Moment hierarchy for the spin-1/2 Heisenberg model on the hyperhoneycomb lattice, J = (−1, 0.2)

Spins 1/2 sit on the infinite hyperhoneycomb lattice (the three-coordinated net (10,3)-b). Its 3D cell has four sites (A1 to A4), and A2(0,1,0) is A2 shifted by (0,1,0) cells. Each cell's six bonds form two symmetry classes:
class 1, J₁ = −1: A1–A4, A2–A3 (making dimers)
class 2, J₂ = 0.2: A1–A2, A1–A2(0,1,0), A3–A4(0,0,−1), A3–A4(1,0,−1) (making chains)
H = Σ J Sᵢ·Sⱼ counts each bond once, with ħ = 1. Bound the ground-state energy per site, e.

Bounds and proved ranges are rounded outwards (lower ends down, upper ends up), and a tiny safety margin can shift even round values. Gaps and percentages come from the printed numbers.

Let c₁, c₂ be the means of ⟨S·S⟩ over each class. Then e = −0.5 c₁ + 0.2 c₂. Adding angular momenta shows −c₁ ≥ −1/4 on a bond and 2c₂ ≥ −1 on a two-arm star (A1, A2, A2(0,1,0)). Multiplying by 0.5 and 0.1 and summing gives e ≥ −0.2250.

Any state bounds e from above. These repeat a unit along the given cell vectors, perhaps with commuting or disjoint gates on top, so that interval arithmetic can evaluate them on the infinite lattice.
optimized unit | repeated by | e ≤
four unentangled spins | (1,0,0) (0,1,0) (0,0,1) | −0.175 + 10⁻⁶
four spins with 6 commuting gates exp(−iθSᶻSᶻ), one a bond, in local axes | (1,0,0) (0,1,0) (0,0,1) | −0.1831
one 12-site cluster | (1,2,−1) (1,0,0) (0,1,1) | −0.1818
one 12-site cluster joined by three 4-site gates | (1,2,−1) (1,0,0) (0,1,1) | −0.1861

The matrix ⟨P†Q⟩ over any list of operators is positive semidefinite in every state. A ground state averaged over symmetries keeps its energy, so entries can be equated under translations and 16 point operations, and many vanish or coincide by spin symmetries and time reversal. Optimizing over the remaining entries, or moments, is a semidefinite program, whose dual certificate is verified in interval arithmetic. The list is centred on A1, with 1 included, and reach is the sum of an operator's sites' distances from the centre, in bonds. For example, with A1, A4, A2 as sites 0 to 2, the matrix's real part, summed over components, includes
P \ Q | S₀ | S₁ | S₂ | iS₀×S₁ | iS₀×S₂
S₀ | 3/4 | c₁ | c₂ | −c₁ | −c₂
S₁ | c₁ | 3/4 | ⟨S₁·S₂⟩ | c₁ | 0
S₂ | c₂ | ⟨S₁·S₂⟩ | 3/4 | 0 | c₂
iS₀×S₁ | −c₁ | c₁ | 0 | 3/8 − (1/2)c₁ | (1/2)⟨S₁·S₂⟩
iS₀×S₂ | −c₂ | 0 | c₂ | (1/2)⟨S₁·S₂⟩ | 3/8 − (1/2)c₂

rung | operators added (how many) | moments | e ≥ | relative gap to −0.1861 | uncertified c₁, c₂ | seconds
1 | Sᵢ to reach 1 (4) | 4 | −0.5251 | 182% | 0.75, −0.75 | <0.1
2 | Sᵢ to reach 6 (140) | 205 | −0.5251 | 182% | 0.75, −0.75 | 0.3
3 | Sᵢ·Sⱼ on bonds to reach 7 (45) | 290 | −0.2402 | 29% | 0.25, −0.58 | 0.4
4 | Sᵢ×Sⱼ on bonds to reach 7 (45) | 460 | −0.1978 | 6.3% | 0.24, −0.38 | 1
5 | rank-2 SᵢSⱼ on bonds to reach 7 (45) | 460 | −0.1978 | 6.3% | 0.24, −0.38 | 1
6 | products of spins two steps apart to reach 4 (72) | 930 | −0.1938 | 4.1% | 0.24, −0.37 | 2
7 | three-spin products to reach 3 (36) | 1394 | −0.1923 | 3.3% | 0.24, −0.36 | 3
8 | Sᵢ to reach 7 (217); Sᵢ·Sⱼ on bonds to reach 13 (261); Sᵢ×Sⱼ on bonds to reach 11 (159); rank-2 SᵢSⱼ on bonds to reach 13 (261); products of spins two steps apart to reach 6 (162); three-spin products to reach 8 (120) | 5924 | −0.1916 | 3.0% | 0.24, −0.36 | 150
Rank 2 is the symmetric traceless part of the tensor product, and pairs two steps apart get all three products. Three-spin products live on connected triples, as Sᵢ(Sⱼ·Sₖ) and Sᵢ·(Sⱼ×Sₖ). The levels of a two-arm star require 2c₂ ≥ −1, but rungs 1, 2 and 3 have −1.50, −1.50 and −1.16. Rung 4 has −0.76.

Starting from rung 7's −0.1923, each group of operators is either dropped or extended by one shell, and the extensions' gains were used to choose rung 8:
operators | e ≥ if dropped | next reach (how many) | moments | e ≥ if extended
Sᵢ | −0.1965 | 7 (217) | 1741 | −0.1921
Sᵢ·Sⱼ on bonds | −0.1923 | 9 (93) | 1558 | −0.1923
Sᵢ×Sⱼ on bonds | −0.1960 | 9 (93) | 1718 | −0.1921
rank-2 SᵢSⱼ on bonds | −0.1923 | 9 (93) | 1882 | −0.1923
products of spins two steps apart | −0.1949 | 6 (162) | 1946 | −0.1921
three-spin products | −0.1938 | 5 (48) | 1539 | −0.1922
Dropping Sᵢ costs most, 0.0042 or 68% of that rung's gap. Adding Sᵢ·Sⱼ on bonds gained 0.2849 at first, but none of that is lost by dropping them now.

Rung 8 raises the −0.2250 worked out above to −0.1916, with a separate certificate that isn't printed. So −0.1916 ≤ e ≤ −0.1861, which is 0.0111 to 0.0166 below the unentangled state's −0.175. Quantum Monte Carlo on 1024 sites at temperature 1/40 gives an uncertified −0.1888 ± 0.0001, 51% of the way from the lower bound to the upper. Minimizing and maximizing a mean under rung 7 and e ≤ −0.1861 bounds it too.
symmetry-averaged mean | rung 8, uncertified | best trial state | proved range
c₁ | 0.239 | 0.239 | ≥ 0.208
c₂ | −0.360 | −0.333 | −0.409 to −0.305
S·S on A1–A3 (2 steps) | −0.271 | not run | −0.309 to −0.208
S·S on A1–A1(0,1,0) (2 steps) | 0.216 | not run | ≥ 0.082
S·S on A1–A4(1,0,0) (3 steps) | 0.210 | not run | ≥ 0.057
S·S on A1–A4(0,0,−1) (3 steps) | 0.222 | not run | ≥ 0.062
S·S on A1–A1(1,0,0) (4 steps) | 0.210 | not run | not run

At other values of J₂, rung 7 and a state with commuting gates, its repeating unit and angles chosen afresh for each row, give these bounds, beside the rung's uncertified means:
J₂ | e ≥ | e ≤ | relative gap | c₁ | c₂ | S·S on A1–A3
−0.4 | −0.2251 | −0.2249 | 0.089% | 0.25 | 0.25 | 0.25
−0.2 | −0.1751 | −0.1749 | 0.11% | 0.25 | 0.25 | 0.25
0 | −0.1251 | −0.1249 | 0.16% | 0.25 | −0.05 | −0.05
0.4 | −0.2685 | −0.2521 | 6.5% | 0.22 | −0.40 | −0.24
0.6 | −0.3498 | −0.3263 | 7.2% | 0.20 | −0.42 | −0.21
1 | −0.5201 | −0.4815 | 8.0% | 0.17 | −0.43 | −0.18